A two-dimensional donor at the focus of a hard ellipse

Let r₁ and r₂ be the distances from z = −0.25 and z = 0.25 on the axis. An electron is kept to r₁ + r₂ < 1, with ψ = 0 on the boundary and H = −½∇² − 1/r₂, in effective atomic units. Enclose E, the lowest level that is even in y, in the continuum (y, z) plane.

Bounds are rounded outwards (lower ones down, upper ones up), as are the least and greatest ratios before they are added. Gaps come from the printed numbers.

Removing the wall gives E ≥ −2. The disc of radius 0.25 about the nucleus fits inside, so a local-energy bound in it gives E ≤ 31.63. The disc of radius 0.75 contains the cavity, so a local-energy bound in it gives E ≥ −0.223.

With ξ, η = (r₁ ± r₂)/0.5 and ψ = f(ξ)g(η), 2r₁r₂(H − ε)ψ/ψ = α(ξ) + β(η), where
  αf = (1 − ξ²)f″ − ξf′ − (0.125εξ² + ½ξ)f,
  βg = (η² − 1)g″ + ηg′ + (0.125εη² − ½η)g.
For positive f and g that vanish at the wall, min α + min β ≥ 0 proves E ≥ ε, and max α + max β ≤ 0 proves E ≤ ε, since (H − ε)ψ/ψ then has one sign (Barta). Put ξ = 1 + t in f and η = 1 − 2t in g, with derivatives in t from now on. When a quotient's numerator and denominator are expanded in t^j(1 − t)^(n − j), it is a weighted mean of the ratios of their coefficients.

At ε = 7.3:
  αf = −(2t + t²)f″ − (1 + t)f′ − (1.4125 + 2.325t + 0.9125t²)f, and a finite α needs f″(1) = −(2/3)f′(1),
  f = (1 − t)(11 − t − t²) = 11 − 12t + t³,
  α = (−3.5375 − 0.1625t + 2.7t² + 3.2375t³ + 0.9125t⁴)/(11 − t − t²),
  with ratios −3.5375/11 ≈ −0.3216, −14.3125/43 ≈ −0.3328, −19.0125/62 ≈ −0.3067, −6/39 ≈ −0.1538, 3.15/9 ≈ 0.3500.
  βg = −(t − t²)g″ − (0.5 − t)g′ + (0.4125 − 2.65t + 3.65t²)g,
  g = 22 + 3t − 18t² − t³ + 5t⁴ − t⁵,
  β = (7.575 − 0.0625t + 0.425t² − 20.7625t³ + 41.5125t⁴ − 42.3125t⁵ + 20.9t⁶ − 3.65t⁷)/(22 + 3t − 18t² − t³ + 5t⁴ − t⁵),
  with ratios 7.575/22 ≈ 0.3443, 52.9625/157 ≈ 0.3373, 159.125/462 ≈ 0.3444, 245.55/724 ≈ 0.3392, 226.5875/651 ≈ 0.3481, 120.0375/335 ≈ 0.3583, 32.5375/91 ≈ 0.3576, 3.625/10 ≈ 0.3625.
Since −0.333 + 0.337 > 0, E ≥ 7.3.

At ε = 7.9:
  αf = −(2t + t²)f″ − (1 + t)f′ − (1.4875 + 2.475t + 0.9875t²)f,
  f = (1 − t)(59 − 5t − 7t² + t³) = 59 − 64t − 2t² + 8t³ − t⁴,
  α = (−23.7625 + 1.4125t − 7.475t² + 4.775t³ + 4.4375t⁴ − 0.9875t⁵)/(59 − 5t − 7t² + t³),
  with ratios −23.7625/59 ≈ −0.403, −117.4/290 ≈ −0.405, −239.45/563 ≈ −0.425, −246.8/540 ≈ −0.457, −121.6/256 ≈ −0.475, −21.6/48 ≈ −0.450.
  βg = −(t − t²)g″ − (0.5 − t)g′ + (0.4875 − 2.95t + 3.95t²)g,
  g = 20 + 4t − 18t² − t³ + 5t⁴ − t⁵,
  β = (7.75 + 0.95t − 6.075t² − 10.5875t³ + 36.7875t⁴ − 44.1875t⁵ + 22.7t⁶ − 3.95t⁷)/(20 + 4t − 18t² − t³ + 5t⁴ − t⁵),
  with ratios 7.75/20 ≈ 0.388, 55.2/144 ≈ 0.383, 162.375/426 ≈ 0.381, 244.5375/669 ≈ 0.366, 223.9375/601 ≈ 0.373, 118.9/308 ≈ 0.386, 31.9125/83 ≈ 0.384, 3.3875/9 ≈ 0.376.
Since −0.40 + 0.39 < 0, E ≤ 7.9.

Polynomials fitted to flatten α and β do better, and are checked exactly. Numerical solutions guide the fits and each ε. The ranges are taken at ε ≈ E, and gaps are relative to the rise 9.63 above the free level.
degree | range of α | range of β | lower | upper | relative gap | seconds
2 | 1.6 | 0.25 | −8 | 15 | 2.4 | 0.1
3 | 0.20 | 0.043 | 6.4 | 9.5 | 0.32 | 0.1
4 | 0.010 | 0.0070 | 7.54 | 7.74 | 0.021 | 0.1
6 | 2.5e-5 | 6.9e-5 | 7.62938 | 7.63032 | 9.8e-5 | 0.1
8 | 3.0e-8 | 3.4e-7 | 7.6298488 | 7.6298525 | 3.8e-7 | 0.1
11 | 7.7e-13 | 2.6e-11 | 7.62985064877 | 7.62985064904 | 2.8e-11 | 0.2
α and β approach the separation constants −0.3654 and 0.3654 (uncertified).

Scaling the wall and both foci together:
focus's z | lower | upper
0.175 | 19.6038 | 19.6039
0.225 | 10.2635 | 10.2636
0.25 | 7.6298 | 7.6299
0.35 | 2.3536 | 2.3537